A two-dimensional donor in a magnetic field, with a flux line: moment bounds

In effective atomic units H = ½(p + A)² − 1/r in the continuum plane, with A_φ = ½r + (1/3)/r and no spin. Enclose E, the lowest level that goes as e^(imφ) with m = −3 and vanishes at the origin.

Bounds are rounded outwards (lower ones down, upper ones up). Gaps and percentages come from the printed numbers.

The radial potential is (32/9)/r² − 1/r − 4/3 + 0.125r². Without the charge, the lowest radial function is g = r^(8/3) exp(−0.25r²), at 0.5. Write E = 0.5 − b. Then b > 0, and dropping the r² term gives b ≤ 4079/2166.

The true radial function ψ is positive, so μⱼ = ∫rʲgψ dr are moments of a positive measure. Testing the equation against rʲg gives (b + ½j)μⱼ₊₁ = μⱼ + ½j(j + 16/3)μⱼ₋₁. From μ₀ = 1,
  μ₁ = 1/b
  μ₂ = (μ₁ + (19/6)μ₀)/(b + 0.5) = (6 + 19b)/[3b(1 + 2b)]
  μ₃ = (μ₂ + (22/3)μ₁)/(b + 1) = (28 + 63b)/[3b(1 + 2b)(1 + b)]
  μ₄ = (μ₃ + (25/2)μ₂)/(b + 1.5) = (206 + 751b + 475b²)/[3b(1 + 2b)(1 + b)(3 + 2b)]
  μ₅ = (μ₄ + (56/3)μ₃)/(b + 2) = (5322 + 15973b + 8481b²)/[9b(1 + 2b)(1 + b)(3 + 2b)(2 + b)]
  μ₆ = (μ₅ + (155/6)μ₄)/(b + 2.5) = (74504 + 296686b + 280617b² + 73625b³)/[9b(1 + 2b)(1 + b)(3 + 2b)(2 + b)(5 + 2b)]

So every Hankel determinant of the moments is positive. Each is cleared of positive factors here, and solved within the interval left so far.
  μ₀μ₂ − μ₁²: −3 + 19b² > 0, so b ≥ 0.39735.
  μ₁μ₃ − μ₂²: 48 + 93b − 211b² − 361b³ > 0, so b ≤ 0.49117.
  3×3, from μ₀ to μ₄: 522 + 207b − 10806b² − 16914b³ + 36400b⁴ + 86930b⁵ + 40432b⁶ > 0, so b ≥ 0.42585.
  3×3, from μ₁ to μ₅: 63000 + 634626b + 1981425b² + 278322b³ − 10023356b⁴ − 19458190b⁵ − 13799318b⁶ − 3361632b⁷ > 0, so b ≤ 0.42987.
  4×4, from μ₀ to μ₆: 20549268 + 297499500b + 1305641565b² + 573152436b³ − 11369699172b⁴ − 32160632328b⁵ − 15699419792b⁶ + 76910309336b⁷ + 176469675680b⁸ + 176484739184b⁹ + 95048189948b¹⁰ + 26729195744b¹¹ + 3072832000b¹² > 0, so b ≥ 0.42765.

To illustrate, take b a little off the final result. At b = 0.424, μ₁ to μ₄ are 2.35849, 5.97961, 16.3449 and 47.3441, and the matrix from μ₀ has pivots 1.00, 0.417 and −0.46. At b = 0.431, μ₁ to μ₅ are 2.32019, 5.89350, 16.0085, 46.4409 and 142.027, and the matrix from μ₁ has pivots 2.32, 1.04 and −0.57. So both are excluded.

Exact root isolation continues this, with abs(b) taken at the last upper bound:
last moment | degree in b | b ≥ | b ≤ | gap/abs(b) | seconds
μ₂ | 2 | 0.3 | 1.9 | 3.7 | <0.001
μ₃ | 3 | 0.397 | 0.492 | 0.22 | 0.001
μ₄ | 6 | 0.425 | 0.492 | 0.16 | 0.003
μ₅ | 7 | 0.4258 | 0.4299 | 0.0096 | 0.003
μ₆ | 12 | 0.4276 | 0.4299 | 0.0054 | 0.006
μ₇ | 14 | 0.42765 | 0.42788 | 5.4e-4 | 0.01
μ₈ | 20 | 0.42776 | 0.42788 | 2.8e-4 | 0.02
μ₉ | 22 | 0.427766 | 0.427780 | 3.3e-5 | 0.02
μ₁₀ | 30 | 0.4277738 | 0.4277799 | 1.4e-5 | 0.04
μ₁₁ | 33 | 0.42777387 | 0.42777470 | 1.9e-6 | 0.04
μ₁₂ | 42 | 0.42777434 | 0.42777470 | 8.4e-7 | 0.1
So 0.07222530 ≤ E ≤ 0.07222566. First-order theory gives b ≈ √0.5·Γ(19/6)/Γ(11/3) ≈ 0.4133, which understates the binding by 3.4%.